Ground-state bootstrap of two planar rotors with cosine coupling

The angles φⱼ have period 2π, and nⱼ = −i ∂/∂φⱼ has no cut-off. H = n₁² + n₂² + V, with
  V = −6 cos 2φ₁ + 2 cos(φ₁ + φ₂) − 6 cos 2φ₂ + 2 cos 3φ₁.
Bound the ground energy E₀ on both sides.

Bounds are rounded outwards (lower ones down, upper ones up). Gaps and growth factors come from the printed numbers.

The ground state is invariant under (φ₁, φ₂) → (−φ₁, −φ₂). For an angle θ, write i[H, θ] = 2κm with [θ, m] = i, and V′ = i[m, V]. The stationarity of m sin tθ is the recursion 2κt⟨m cos tθ m⟩ = ⟨V′ sin tθ⟩ − ½κt³⟨cos tθ⟩. For instance, at t = 1:
  θ = 3φ₁: κ = 9, m = (1/3)n₁, V′ = (12 sin 2φ₁ − 2 sin(φ₁ + φ₂) − 6 sin 3φ₁)/3
    ⟨m cos θ m⟩ = (−6 + 12⟨cos φ₁⟩ − 27⟨cos 3φ₁⟩ − 2⟨cos(2φ₁ − φ₂)⟩ − 12⟨cos 5φ₁⟩ + 2⟨cos(4φ₁ + φ₂)⟩ + 6⟨cos 6φ₁⟩)/108
  θ = 2φ₁: κ = 4, m = 0.5n₁, V′ = 6 sin 2φ₁ − sin(φ₁ + φ₂) − 3 sin 3φ₁
    ⟨m cos θ m⟩ = (6 − 3⟨cos φ₁⟩ − 4⟨cos 2φ₁⟩ − ⟨cos(φ₁ − φ₂)⟩ − 6⟨cos 4φ₁⟩ + ⟨cos(3φ₁ + φ₂)⟩ + 3⟨cos 5φ₁⟩)/16
  θ = φ₁ + φ₂: κ = 2, m = 0.5n₁ + 0.5n₂, V′ = 6 sin 2φ₁ − 2 sin(φ₁ + φ₂) + 6 sin 2φ₂ − 3 sin 3φ₁
    ⟨m cos θ m⟩ = −0.25 − 0.25⟨cos(φ₁ + φ₂)⟩ + 1.5⟨cos(φ₁ − φ₂)⟩ − 0.375⟨cos(2φ₁ − φ₂)⟩ − 0.75⟨cos(3φ₁ + φ₂)⟩ + 0.25⟨cos(2φ₁ + 2φ₂)⟩ − 0.75⟨cos(φ₁ + 3φ₂)⟩ + 0.375⟨cos(4φ₁ + φ₂)⟩

For a real periodic F, H is the local energy ε = (H exp F)/exp F plus a positive form in the operators ∂ⱼ − ∂ⱼF. Take
  F = 0.9 cos 2φ₁ − 0.14 cos(φ₁ + φ₂) + 0.73 cos 2φ₂ − 0.03 cos 3φ₁
  ∂₁F = −1.8 sin 2φ₁ + 0.14 sin(φ₁ + φ₂) + 0.09 sin 3φ₁
  ∂₂F = 0.14 sin(φ₁ + φ₂) − 1.46 sin 2φ₂
  ε = −2.70945 + 0.162 cos φ₁ − 2.4 cos 2φ₁ + 1.72 cos(φ₁ + φ₂) + 0.4564 cos(φ₁ − φ₂) − 3.08 cos 2φ₂ + 1.73 cos 3φ₁ − 0.0126 cos(2φ₁ − φ₂) + 1.62 cos 4φ₁ − 0.252 cos(3φ₁ + φ₂) + 0.0196 cos(2φ₁ + 2φ₂) − 0.2044 cos(φ₁ + 3φ₂) + 1.0658 cos 4φ₂ − 0.162 cos 5φ₁ + 0.0126 cos(4φ₁ + φ₂) + 0.00405 cos 6φ₁
A sum of squares proves ε ≥ −9.21, so E₀ ≥ −9.21. With more harmonics,
  F = 1.07 cos 2φ₁ − 0.14 cos(φ₁ + φ₂) + 0.96 cos 2φ₂ − 0.11 cos 3φ₁ − 0.08 cos 4φ₁ − 0.05 cos 4φ₂
  ε = −4.27825 + 0.6006 cos φ₁ − 1.0352 cos 2φ₁ + 1.72 cos(φ₁ + φ₂) + 0.5684 cos(φ₁ − φ₂) − 1.776 cos 2φ₂ + 1.01 cos 3φ₁ − 0.0462 cos(2φ₁ − φ₂) + 1.0098 cos 4φ₁ − 0.2996 cos(3φ₁ + φ₂) − 0.0448 cos(3φ₁ − φ₂) + 0.0196 cos(2φ₁ + 2φ₂) − 0.2688 cos(φ₁ + 3φ₂) − 0.028 cos(φ₁ − 3φ₂) + 1.0432 cos 4φ₂ − 0.7062 cos 5φ₁ + 0.0462 cos(4φ₁ + φ₂) − 0.63035 cos 6φ₁ + 0.0448 cos(5φ₁ + φ₂) + 0.028 cos(φ₁ + 5φ₂) − 0.384 cos 6φ₂ + 0.1056 cos 7φ₁ + 0.0512 cos 8φ₁ + 0.02 cos 8φ₂
Now ε ≥ −8.7, so E₀ ≥ −8.7.

At level L, an operator O combines products of up to L of V's exponentials, and of up to L − 1 with one nⱼ. Every state has ⟨O†O⟩ ≥ 0, and the ground state is stationary and has ⟨O†[H, O]⟩ ≥ 0 too. The least and greatest ⟨H⟩ that they allow bound E₀, by exactly checked semidefinite duals. The gap is from the lower bound to the best trial energy, relative to the zero-point energy, E₀ − min V ≈ 7.63.

L | operators | lower, from ⟨O†O⟩ alone | lower | upper | gap | seconds
1 | 11 | −9.16 | −8.96 | none | 0.078 | 0.1
2 | 55 | −8.3697 | −8.36897 | −2.80 | 5.8×10⁻⁵ | 4

Trial states give E₀ ≤ −8.3639 (a product state) and E₀ ≤ −8.36853 (all |nⱼ| ≤ 15). With constraints left out at level 2:

restriction | lower | distance from the best trial energy grows by
only multiples of one term's angle | −8.3783 | ×22
⟨O†[H, O]⟩ ≥ 0 only at level 1, stationarity kept | −8.36934 | ×1.8
no product of two exponentials | −8.400 | ×72
no new operator uses φ₁ + φ₂ | −8.385 | ×37
no new operator uses 2φ₂ | −8.392 | ×53

The constraints bound other means too. The last two columns are uncertified.

mean of | certified at level 2, with ⟨H⟩ ≤ the trial energy | an optimum of ⟨O†O⟩ ≥ 0 at level 1 | product state
cos(φ₁ + φ₂) | [−0.8675, −0.8662] | −0.75 | −0.86
cos 3φ₁ | [−0.56275, −0.56226] | −0.63 | −0.56
cos 2φ₁ | [0.77108, 0.77147] | 0.77 | 0.77
cos 2φ₂ | [0.72193, 0.72257] | 0.74 | 0.72
n₁² | [1.9218, 1.9246] | 1.46 | 1.93
n₁n₂ | [0.0619, 0.0633] | −0.00035 | 0 within 10⁻⁴
n₂² | [1.5264, 1.5309] | 1.20 | 1.53

Second-order perturbation theory gives −10.22, which is provably too low. The harmonic approximation min V + ½Σω, with min V ≈ −16 and ω ≈ 7.18, 9.40, gives −7.71, which is provably too high.